Sharing the field among bonds: the XYZ model in a field on a strip of three triangles

Each site has a spin ½ with Pauli matrices X, Y, Z, and a string is a product of these. Enclose the lowest eigenvalue E₀ of
  (a) H = −5X₁X₂ + Y₁Y₂ − 2X₁X₃ − Y₁Y₃ − Z₁Z₃ − 3X₂X₃ + Y₂Y₃ − 2X₂X₄ + Y₂Y₄ + 2Z₂Z₄ − 3X₃X₄ + Y₃Y₄ − 2X₃X₅ − Y₃Y₅ − Z₃Z₅ − 5X₄X₅ + Y₄Y₅ − 6Z₁ − 8Z₂ − 4Z₃ − 8Z₄ − 6Z₅
  (b) H = −5X₁X₂ − 2Y₁Y₂ − 3X₁X₃ − Y₁Y₃ − Z₁Z₃ − 3X₂X₃ + Y₂Y₃ − Z₂Z₃ − 3X₂X₄ − Y₂Y₄ − Z₂Z₄ − 5X₃X₄ − 2Y₃Y₄ − Z₃Z₄ − 2X₃X₅ − Y₃Y₅ − Z₃Z₅ − 5X₄X₅ − Y₄Y₅ − Z₄Z₅ − 8Z₁ − 3Z₂ − 3Z₃ − 6Z₄ − 8Z₅

Bounds are rounded outwards (lower ones down, upper ones up). Percentages come from the rounded numbers as printed.

(a) Giving each term its own lowest eigenvalue, E₀ ≥ −65. On one bond, ZZ = q = ±1 is conserved, so YY = −qXX and the second Z is q times the first. That leaves two anticommuting strings, so xXX + yYY + zZZ with fields −b and −b′ has the lowest level qz − √((x − qy)² + (b + qb′)²), listed below for q = 1 and then −1. Each site's field may be divided among its bonds so as to raise the total. Split H into the left sides of
  −5X₁X₂ + Y₁Y₂ − 6Z₁ − 2Z₂ ≥ min(−√(6² + 8²), −√(4² + 4²)) = −10
  −2X₁X₃ − Y₁Y₃ − Z₁Z₃ − (3/2)Z₃ ≥ min(−1 − √(1² + (3/2)²), 1 − √(3² + (3/2)²)) = −1 − √13/2
  −3X₂X₃ + Y₂Y₃ − 4Z₂ − Z₃ ≥ min(−√(4² + 5²), −√(2² + 3²)) = −√41
  −2X₂X₄ + Y₂Y₄ + 2Z₂Z₄ − 2Z₂ − 2Z₄ ≥ min(2 − √(3² + 4²), −2 − √(1² + 0²)) = −3
  −3X₃X₄ + Y₃Y₄ − Z₃ − 4Z₄ ≥ −√41
  −2X₃X₅ − Y₃Y₅ − Z₃Z₅ − (1/2)Z₃ − (1/2)Z₅ ≥ min(−1 − √(1² + 1²), 1 − √(3² + 0²)) = −1 − √2
  −5X₄X₅ + Y₄Y₅ − 2Z₄ − (11/2)Z₅ ≥ min(−√(6² + (15/2)²), −√(4² + (7/2)²)) = −3√41/2
So E₀ ≥ −15 − √2 − √13/2 − 7√41/2 ≥ −40.6280.

For an upper bound, start from the state with Z₁ = Z₂ = Z₃ = Z₄ = Z₅ = 1. With c = cos θ and s = sin θ, U = exp(iθG/2) has U†PU = cP + i·sPG if P anticommutes with G. Apply U in turn for
  G = Y₄X₅, c₁ = 12/13, s₁ = −5/13
  G = Y₁X₂, c₂ = 12/13, s₂ = −5/13
  G = X₂Y₃, c₃ = 12/13, s₃ = −5/13
  G = X₃Y₄, c₄ = 12/13, s₄ = −5/13
Only products of the fixed strings have nonzero means in the starting state, so ⟨X₁X₂⟩ = −s₂ = 5/13, ⟨Y₁Y₂⟩ = s₂c₃ = −60/169, ⟨X₁X₃⟩ = s₂s₃ = 25/169, ⟨Y₁Y₃⟩ = ⟨Y₂Y₄⟩ = ⟨X₃X₅⟩ = 0, ⟨Z₁Z₃⟩ = c₂c₃c₄ = 1728/2197, ⟨X₂X₃⟩ = −s₃ = 5/13, ⟨Y₂Y₃⟩ = c₂s₃c₄ = −720/2197, ⟨X₂X₄⟩ = c₁s₃s₄ = 300/2197, ⟨Z₂Z₄⟩ = c₁c₂c₃c₄ = 20736/28561, ⟨X₃X₄⟩ = −c₁s₄ = 60/169, ⟨Y₃Y₄⟩ = c₃s₄ = −60/169, ⟨Y₃Y₅⟩ = s₁c₃s₄ = 300/2197, ⟨Z₃Z₅⟩ = c₁c₃c₄ = 1728/2197, ⟨X₄X₅⟩ = −s₁c₄ = 60/169, ⟨Y₄Y₅⟩ = s₁ = −5/13, ⟨Z₁⟩ = c₂ = 12/13, ⟨Z₂⟩ = c₂c₃ = 144/169, ⟨Z₃⟩ = c₃c₄ = 144/169, ⟨Z₄⟩ = c₁c₄ = 144/169, ⟨Z₅⟩ = c₁ = 12/13. This gives ⟨H⟩ = −5·(5/13) − 60/169 − 2·(25/169) − 1728/2197 − 3·(5/13) − 720/2197 − 2·(300/2197) + 2·(20736/28561) − 3·(60/169) − 60/169 − 300/2197 − 1728/2197 − 5·(60/169) − 5/13 − 6·(12/13) − 8·(144/169) − 4·(144/169) − 8·(144/169) − 6·(12/13) ≤ −36.2844.

Hence −40.6280 ≤ E₀ ≤ −36.2844, a gap of 12% of the trial energy's depth below the spectrum's mean (at 0). Numerically (uncertified) E₀ ≈ −37.1394, so the lower bound has 80% of the slack.

(b) Term by term, E₀ ≥ −69. Split H into the left sides of
  −5X₁X₂ − 2Y₁Y₂ − 4Z₁ − (5/2)Z₂ ≥ min(−√(3² + (13/2)²), −√(7² + (3/2)²)) = −√205/2
  −3X₁X₃ − Y₁Y₃ − Z₁Z₃ − 4Z₁ + (1/2)Z₃ ≥ min(−1 − √(2² + (7/2)²), 1 − √(4² + (9/2)²)) = −1 − √65/2
  −3X₂X₃ + Y₂Y₃ − Z₂Z₃ − Z₂ − (5/2)Z₃ ≥ min(−1 − √(4² + (7/2)²), 1 − √(2² + (3/2)²)) = −1 − √113/2
  −3X₂X₄ − Y₂Y₄ − Z₂Z₄ + (1/2)Z₂ − 3Z₄ ≥ min(−1 − √(2² + (5/2)²), 1 − √(4² + (7/2)²)) = 1 − √113/2
  −5X₃X₄ − 2Y₃Y₄ − Z₃Z₄ − Z₃ − (7/2)Z₄ ≥ min(−1 − √(3² + (9/2)²), 1 − √(7² + (5/2)²)) = 1 − √221/2
  −2X₃X₅ − Y₃Y₅ − Z₃Z₅ − (3/2)Z₅ ≥ −1 − √13/2
  −5X₄X₅ − Y₄Y₅ − Z₄Z₅ + (1/2)Z₄ − (13/2)Z₅ ≥ min(−1 − √(4² + 6²), 1 − √(6² + 7²)) = 1 − √85
So E₀ ≥ −√13/2 − √65/2 − √85 − √113 − √205/2 − √221/2 ≥ −40.2756.

For an upper bound, take these blocks side by side (unnormalized, with Z = 1 on ↑):
  5|↑↑⟩ − 3|↑↓⟩ − 2|↓↑⟩ + |↓↓⟩ on sites 1 and 2, with ⟨X₁⟩ = −2/3, ⟨Y₁⟩ = ⟨Y₂⟩ = 0, ⟨Z₁⟩ = 29/39, ⟨X₂⟩ = −34/39, ⟨Z₂⟩ = 19/39, ⟨X₁X₂⟩ = 22/39, ⟨Y₁Y₂⟩ = 2/39
  4|↑↑⟩ − 2|↑↓⟩ − 2|↓↑⟩ + |↓↓⟩ on sites 3 and 4, with ⟨X₃⟩ = ⟨X₄⟩ = −4/5, ⟨Y₃⟩ = ⟨Y₄⟩ = ⟨Y₃Y₄⟩ = 0, ⟨Z₃⟩ = ⟨Z₄⟩ = 3/5, ⟨X₃X₄⟩ = 16/25, ⟨Z₃Z₄⟩ = 9/25
  4|↑⟩ − |↓⟩ on site 5, with ⟨X₅⟩ = −8/17, ⟨Y₅⟩ = 0, ⟨Z₅⟩ = 15/17
A term's mean is the product of its parts' means in the blocks. This gives ⟨H⟩ = −5·(22/39) − 2·(2/39) − 3·(−2/3)·(−4/5) − (29/39)·(3/5) − 3·(−34/39)·(−4/5) − (19/39)·(3/5) − 3·(−34/39)·(−4/5) − (19/39)·(3/5) − 5·(16/25) − 9/25 − 2·(−4/5)·(−8/17) − (3/5)·(15/17) − 5·(−4/5)·(−8/17) − (3/5)·(15/17) − 8·(29/39) − 3·(19/39) − 3·(3/5) − 6·(3/5) − 8·(15/17) ≤ −36.8616.

Hence −40.2756 ≤ E₀ ≤ −36.8616, a gap of 9.3% of the trial energy's depth below the spectrum's mean (at 0). Numerically E₀ ≈ −38.4238, so the lower bound has 54% of the slack.